Extinction rate of an epidemic with temporary immunity

Each site of an infinite chain is empty (0) or holds a particle (infected, I, or recovered and immune, R). Strings of adjacent sites change as follows:
I → R at rate 1
R → 0 at rate 0.5
I0 → II and 0I → II at rate 1.5 each
R → I at rate 0.75
I0 → 0I and 0I → I0 at rate 0.75 each
Bound the gap α above the empty state: the supremum of the rates at which the mean particle number decays exponentially from every finite start.

Bounds are rounded outwards (lower ones down, upper ones up).

Let [w] count the occurrences of a pattern w, with * for any site, and let a prime denote the expected rate of change. Empty sites can be eliminated, as in [I0] = [I] − [II] − [IR]. Then
[I]′ = 2[I] + 0.75[R] − 3[II] − 1.5[IR] − 1.5[RI]
[R]′ = [I] − 1.25[R]
[II]′ = 3[I] − 6.5[II] − 0.75[IR] − 0.75[RI] + 4.5[I*I] − 3[III] + 0.75[IIR] − 4.5[IRI] + 0.75[RII]
[IR]′ = [II] − 3[IR] + 0.75[RR] + 2.25[I*R] − 1.5[IIR] − 2.25[IRR] + 0.75[RIR]
[RI]′ = [II] − 3[RI] + 0.75[RR] + 2.25[R*I] − 1.5[RII] + 0.75[RIR] − 2.25[RRI]
[RR]′ = [IR] + [RI] − 2.5[RR]

Lower bounds. These equations need not close. It is enough to find a combination F, at least a multiple of the particle number, with F′ ≤ −γF in every finite configuration; then α ≥ γ.
- F = 4[I] + [R] has F′ = 9[I] + 1.75[R] − 12[II] − 6[IR] − 6[RI]. On the configurations I, R, II, IR, RI, RR, −F′/F is −2.25, −1.75, −0.75, −0.95, −0.95, −1.75. In general −F′ + 2.25F = 0.5[R] + 12[II] + 6[IR] + 6[RI] ≥ 0, which does not show decay.
- F = 30[I] + 11[R] − 15[II] − 10[IR] − 10[RI] − 4[RR] = 14[I] + 7[R] + 10[0I] + 4[0R] + 6[I0] + [II] has F′ = 26[I] + 8.75[R] − 12.5[II] − 7.75[IR] − 7.75[RI] − 5[RR] − 67.5[I*I] − 22.5[I*R] + 45[III] + 3.75[IIR] + 67.5[IRI] + 22.5[IRR] − 22.5[R*I] + 3.75[RII] − 15[RIR] + 22.5[RRI]. On the configurations I, R, II, IR, RI, RR, −F′/F is −0.87, −0.80, −0.88, −0.87, −0.87, −0.69. In general −F′ + 0.89F = 0.14[R] + 0.45[0R] + 0.55[II] + 0.45[R0] + 2.34[RR] + 0.7[0I0] + 67.5[I0I] + 22.5[I0R] + 21.8[III] + 18.05[IIR] + 22.5[R0I] + 18.05[RII] + 14.3[RIR] ≥ 0, which does not show decay.

Upper bounds. Ending the process once its particles span more than 2 sites only speeds the decay. The shapes I, R, II, IR, RI, RR then have the generator G = [[−4,1,3,0,0,0], [0.75,−1.25,0,0,0,0], [0,0,−6.5,1,1,0], [0.5,0,0.75,−4.5,0,1], [0.5,0,0.75,0,−4.5,1], [0,1,0,0.75,0.75,−2.5]]. The vector f = (25, 56, 7, 20, 20, 54) has −Gf = (23, 51.25, 5.5, 18.25, 18.25, 49) ≤ 0.920f, so α ≤ 0.920. Widths 1, 2, 3, 5, 7 with f optimized give 1.01, 0.914, 0.793, 0.583, 0.453 (the last in 2 s).

An F with F′ ≥ −γF likewise gives α ≤ γ. Linear programs over the patterns up to each length, verified in integers, give:
length | α ≥ | α ≤ | seconds
1 | fails (≈ −2.2) | 0.250 | 0.2
2 | fails (≈ −0.86) | 0.137 | 0.2
3 | fails (≈ −0.31) | 0.0635 | 0.3
4 | fails (≈ −0.16) | 0.0329 | 0.7
5 | fails (≈ −0.11) | 0.0184 | 7

So α ≤ 0.0184, and none of these lower bounds is positive.